Is the CCSD density matrix that of any state? Borylphosphaethyne (H₂BCP) with C–P at 1.9 Å, (6e, 6o)

The model geometry is planar C2v, with these bond lengths in Å: C–P 1.56; B–C 1.51; each B–H 1.20. Angles: P–C–B 180°, H1–B–C 120°. From there C–P is set to 1.9 Å, the pieces moving rigidly. H is the Coulomb Hamiltonian of 6 electrons in the 6 natural orbitals of a ¹A₁ CASSCF/cc-pVDZ solution, with 11 inner orbitals (8 a₁, 1 b₁, 2 b₂) kept full. This finite model is defined by its integrals in double precision, and its lower bounds say nothing about the continuum.

Orbitals (C2v labels; main atomic weights):
1 (a₁): σ(C–P); P 3p 44%, C 2p 34%
2 (b₂): in-plane π(C–P); P 3p 58%, C 2p 40%
3 (b₁): π(C–P); C 2p 48%, P 3p 45%
4 (b₁): π*(C–P); P 3p 55%, C 2p 42%
5 (b₂): in-plane π*(C–P); C 2p 56%, P 3p 41%
6 (a₁): σ*(C–P); P 3p 49%, C 2s 22%

The determinant Φ with occupations |222000⟩ lies at −404.2930 hartree. E is H's lowest singlet eigenvalue, in millihartree (mEh) from there, and −E will be called the correlation energy. Which positivity conditions do the CCSD moments break, and does that take the CCSD energy below E?

Energy bounds are rounded outwards (lower ones down, upper ones up), and the Hartree–Fock, MP2, CCSD and CCSD(T) energies towards E. The bounds' gaps, and the percentages that follow, come from the printed numbers.

⟨H⟩ is linear in the one- and two-electron density matrices (the moments), so its minimum under conditions that every state obeys is a lower bound, here certified in interval arithmetic. The minimizing moments are called the optimum. With annihilators a, occupations n = a†a and their total N, ⟨B†B⟩ ≥ 0 for any linear combination B of monomials aa (D), a†a† (Q) or a†a (G). For aaa (T1) or a†aa (T2), the three-electron terms cancel in ⟨B†B + BB†⟩ ≥ 0. The moments are spin-invariant, and obey the sum rules ⟨X(N − 6)⟩ = ⟨XS_z⟩ = 0 for X = 1 or a†a.

Full CI (55 ¹A₁ functions) gives a state Ψ with the leading weights |222000⟩ 0.823, |220200⟩ 0.049, |202020⟩ 0.040, |211110⟩ 0.038, |112011⟩ 0.013, |121101⟩ 0.012. Ψ proves E ≤ −143.792 and is numerically exact, so a lower bound's gap to that is its own slack. MP2, CCSD (iterated from the CISD amplitudes) and CCSD(T) are floating-point values for the same H, on the restricted Hartree–Fock solution that Φ relaxes to. Its HOMO–LUMO gap is 0.37 hartree. In mEh from Φ, it lies at −10.988, MP2 at −106.425, CCSD at −138.656 and CCSD(T) at −143.816.

The CCSD moments are symmetrized matrix elements between its left (Λ) and right states. They obey the sum rules and give its energy, but since the two states differ, squares need not be positive. Like the optima, they are uncertified. In this selection, n with no arrow counts both spins, and S is an orbital's spin.
rounded mean of | Ψ | CCSD | DQG+T1+T2 | DQG
n₁ | 1.950 | 1.953 | 1.949 | 1.944
n₂ | 1.839 | 1.868 | 1.832 | 1.820
n₃ | 1.824 | 1.845 | 1.818 | 1.800
n₄ | 0.177 | 0.156 | 0.182 | 0.201
n₅ | 0.161 | 0.131 | 0.167 | 0.179
n₆ | 0.050 | 0.047 | 0.051 | 0.056
a†₄↑a†₄↓a₃↓a₃↑ | −0.226 | −0.212 | −0.228 | −0.247
a†₅↑a†₅↓a₂↓a₂↑ | −0.208 | −0.184 | −0.210 | −0.219
a†₆↑a†₆↓a₁↓a₁↑ | −0.091 | −0.088 | −0.093 | −0.107
S₂·S₃ | −0.026 | −0.030 | −0.030 | −0.036
S₂·S₅ | −0.018 | −0.018 | −0.017 | −0.016

An eigenvalue is the least value of a condition's mean square over B with coefficients of norm 1. For the CCSD moments:
condition | eigenvalue | its operator B
D | −0.0034 | 0.82 a₅↓a₅↑ − 0.54 a₄↓a₄↑ + 0.15 a₂↓a₂↑ − 0.11 a₃↓a₃↑ + …
Q | −0.0033 | 0.79 a†₂↑a†₂↓ − 0.57 a†₃↑a†₃↓ + 0.15 a†₅↑a†₅↓ − 0.11 a†₄↑a†₄↓ + …
G | −0.0041 | 0.53 a†₂↑a₅↑ + 0.53 a†₂↓a₅↓ − 0.45 a†₃↑a₄↑ − 0.45 a†₃↓a₄↓ + …
T1 | −0.0012 | 0.53 a₅↓a₅↑a₁↑ − 0.47 a₆↑a₂↓a₂↑ − 0.33 a₄↓a₄↑a₁↑ − 0.29 a₅↑a₂↓a₁↑ + 0.26 a₆↑a₃↓a₃↑ + …
T2 | −0.0068 | 0.47 n₄↑a₃↑ + 0.34 n₄↓a₃↑ − 0.28 a†₂↑a₅↑a₃↑ − 0.25 a†₃↓a₄↓a₄↑ − 0.24 a†₂↓a₅↓a₃↑ + …

CCSD violates D, for example on orbitals 2 [in-plane π(C–P)] and 5 [in-plane π*(C–P)]. Take B₁ = a₂↓a₂↑ and B₂ = a₅↓a₅↑.
rounded mean of | Ψ | CCSD
B₁†B₁ = n₂↑n₂↓ | 0.8917 | 0.9041
B₂†B₂ = n₅↑n₅↓ | 0.0527 | 0.0355
B₁†B₂ = a†₂↑a†₂↓a₅↓a₅↑ | −0.2080 | −0.1841
In the last column the cross term's size exceeds the Cauchy–Schwarz limit √(0.9041×0.0355) = 0.1792. For B = B₁ + 5B₂, ⟨B†B⟩ = 0.9041 + 25×0.0355 − 10×0.1841 = −0.0494, against 0.1292 in Ψ.

CCSD violates Q, for example on orbitals 2 [in-plane π(C–P)] and 5 [in-plane π*(C–P)]. Take B₁ = a†₅↑a†₅↓ and B₂ = a†₂↑a†₂↓.
rounded mean of | Ψ | CCSD
B₁†B₁ = (1−n₅↑)(1−n₅↓) = 1 − n₅↑ − n₅↓ + n₅↑n₅↓ | 0.8920 | 0.9045
B₂†B₂ = (1−n₂↑)(1−n₂↓) = 1 − n₂↑ − n₂↓ + n₂↑n₂↓ | 0.0530 | 0.0359
B₁†B₂ = a₅↓a₅↑a†₂↑a†₂↓ = a†₂↑a†₂↓a₅↓a₅↑ | −0.2080 | −0.1841
In the last column the cross term's size exceeds the Cauchy–Schwarz limit √(0.9045×0.0359) = 0.1802. For B = B₁ + 5B₂, ⟨B†B⟩ = 0.9045 + 25×0.0359 − 10×0.1841 = −0.0390, against 0.1370 in Ψ.

CCSD violates G, for example on orbitals 2 [in-plane π(C–P)], 3 [π(C–P)], 4 [π*(C–P)] and 5 [in-plane π*(C–P)]. Take B₁ = a†₅↑a₂↓, B₂ = a†₃↑a₄↓ and B₃ = a†₂↑a₅↓.
rounded mean of | Ψ | CCSD
B₁†B₁ = n₂↓(1−n₅↑) = n₂↓ − n₂↓n₅↑ | 0.8984 | 0.9118
B₂†B₂ = (1−n₃↑)n₄↓ = n₄↓ − n₃↑n₄↓ | 0.0681 | 0.0569
B₃†B₃ = (1−n₂↑)n₅↓ = n₅↓ − n₂↑n₅↓ | 0.0594 | 0.0432
B₁†B₂ = a†₂↓a₅↑a†₃↑a₄↓ = −a†₂↓a†₃↑a₅↑a₄↓ | 0.0791 | 0.0830
B₁†B₃ = a†₂↓a₅↑a†₂↑a₅↓ = −a†₂↑a†₂↓a₅↓a₅↑ | 0.2080 | 0.1841
B₂†B₃ = a†₄↓a₃↑a†₂↑a₅↓ = −a†₂↑a†₄↓a₅↓a₃↑ | 0.0348 | 0.0363
For B = B₁ + 2B₂ − 6B₃, the last column gives ⟨B†B⟩ = 0.9118 + 4×0.0569 + 36×0.0432 + 4×0.0830 − 12×0.1841 − 24×0.0363 = −0.0538, against 0.2944 in Ψ.

CCSD violates T1, for example on orbitals 1 [σ(C–P)], 2 [in-plane π(C–P)], 3 [π(C–P)], 4 [π*(C–P)], 5 [in-plane π*(C–P)] and 6 [σ*(C–P)]. Take B₁ = a₄↑a₂↓a₂↑, B₂ = a₅↑a₃↑a₂↓, B₃ = a₆↑a₃↓a₁↑ and B₄ = a₄↑a₃↓a₃↑, with {B₁†, B₃} = {B₂†, B₃} = 0 (braces are anticommutators).
rounded mean of | Ψ | CCSD
{B₁†, B₁} = n₂↑n₂↓n₄↑ + (1−n₂↑)(1−n₂↓)(1−n₄↑) = 1 − n₂↑ − n₂↓ − n₄↑ + n₂↑n₂↓ + n₂↑n₄↑ + n₂↓n₄↑ | 0.098274 | 0.090401
{B₂†, B₂} = n₂↓n₃↑n₅↑ + (1−n₂↓)(1−n₃↑)(1−n₅↑) | 0.031720 | 0.034545
{B₃†, B₃} = n₁↑n₃↓n₆↑ + (1−n₁↑)(1−n₃↓)(1−n₆↑) | 0.005249 | 0.005025
{B₄†, B₄} = n₃↑n₃↓n₄↑ + (1−n₃↑)(1−n₃↓)(1−n₄↑) | 0.001925 | 0.002203
{B₁†, B₂} = −[n₂↓ + (1−n₂↓)]a†₂↑a†₄↑a₅↑a₃↑ = −a†₂↑a†₄↑a₅↑a₃↑ | 0.052825 | 0.053294
{B₁†, B₄} = [n₄↑ + (1−n₄↑)]a†₂↑a†₂↓a₃↓a₃↑ = a†₂↑a†₂↓a₃↓a₃↑ | 0.011524 | 0.012499
{B₂†, B₄} = −[n₃↑ + (1−n₃↑)]a†₂↓a†₅↑a₄↑a₃↓ = −a†₂↓a†₅↑a₄↑a₃↓ | 0.005794 | 0.006557
{B₃†, B₄} = [n₃↓ + (1−n₃↓)]a†₁↑a†₆↑a₄↑a₃↑ = a†₁↑a†₆↑a₄↑a₃↑ | −0.001286 | −0.001260
For B = 6B₁ − 5B₂ − 5B₃ − 20B₄, the last column gives ⟨B†B + BB†⟩ = 36×0.090401 + 25×0.034545 + 25×0.005025 + 400×0.002203 − 60×0.053294 − 240×0.012499 + 200×0.006557 − 200×0.001260 = −0.013114, against 0.198429 in Ψ.

The lower bounds L are:
conditions | L | gap over −E | seconds
DQ | −854.947 | 495% | 0.04
DQG | −153.286 | 6.6% | 0.08
DQG+T1 | −149.454 | 3.9% | 0.1
DQG+T1+T2 | −145.752 | 1.4% | 0.4
Each comes with an identity ⟨H⟩ − L = a sum of squares, which holds for any moments that obey the sum rules. Split by condition, the certificates found give, in mEh:
certificate | moments | D | Q | G | T1 | T2 | rounding | ⟨H⟩ − L
DQ | Ψ | 290.568 | 420.586 | – | – | – | 0.001 | 711.155
DQ | CCSD | 290.322 | 425.968 | – | – | – | 0.001 | 716.291
DQG | Ψ | 0.805 | 1.245 | 7.443 | – | – | 0.001 | 9.494
DQG | CCSD | 0.793 | 1.042 | 12.794 | – | – | 0.001 | 14.630
DQG+T1 | Ψ | 0.301 | 0.661 | 3.351 | 1.348 | – | 0.001 | 5.662
DQG+T1 | CCSD | −0.003 | −0.121 | 9.287 | 1.635 | – | 0.000 | 10.798
DQG+T1+T2 | Ψ | 0.000 | 0.000 | 0.911 | 0.001 | 1.048 | 0.000 | 1.960
DQG+T1+T2 | CCSD | 0.000 | 0.000 | 5.158 | 0.001 | 1.937 | 0.000 | 7.096

CCSD is at least 5.136 mEh above E (about 3.6% of −E), although no state has its moments. CCSD(T) lies within the last pair of printed bounds, which do not say on which side of E it is. MP2 is at least 37.367 mEh above E (about 26% of −E).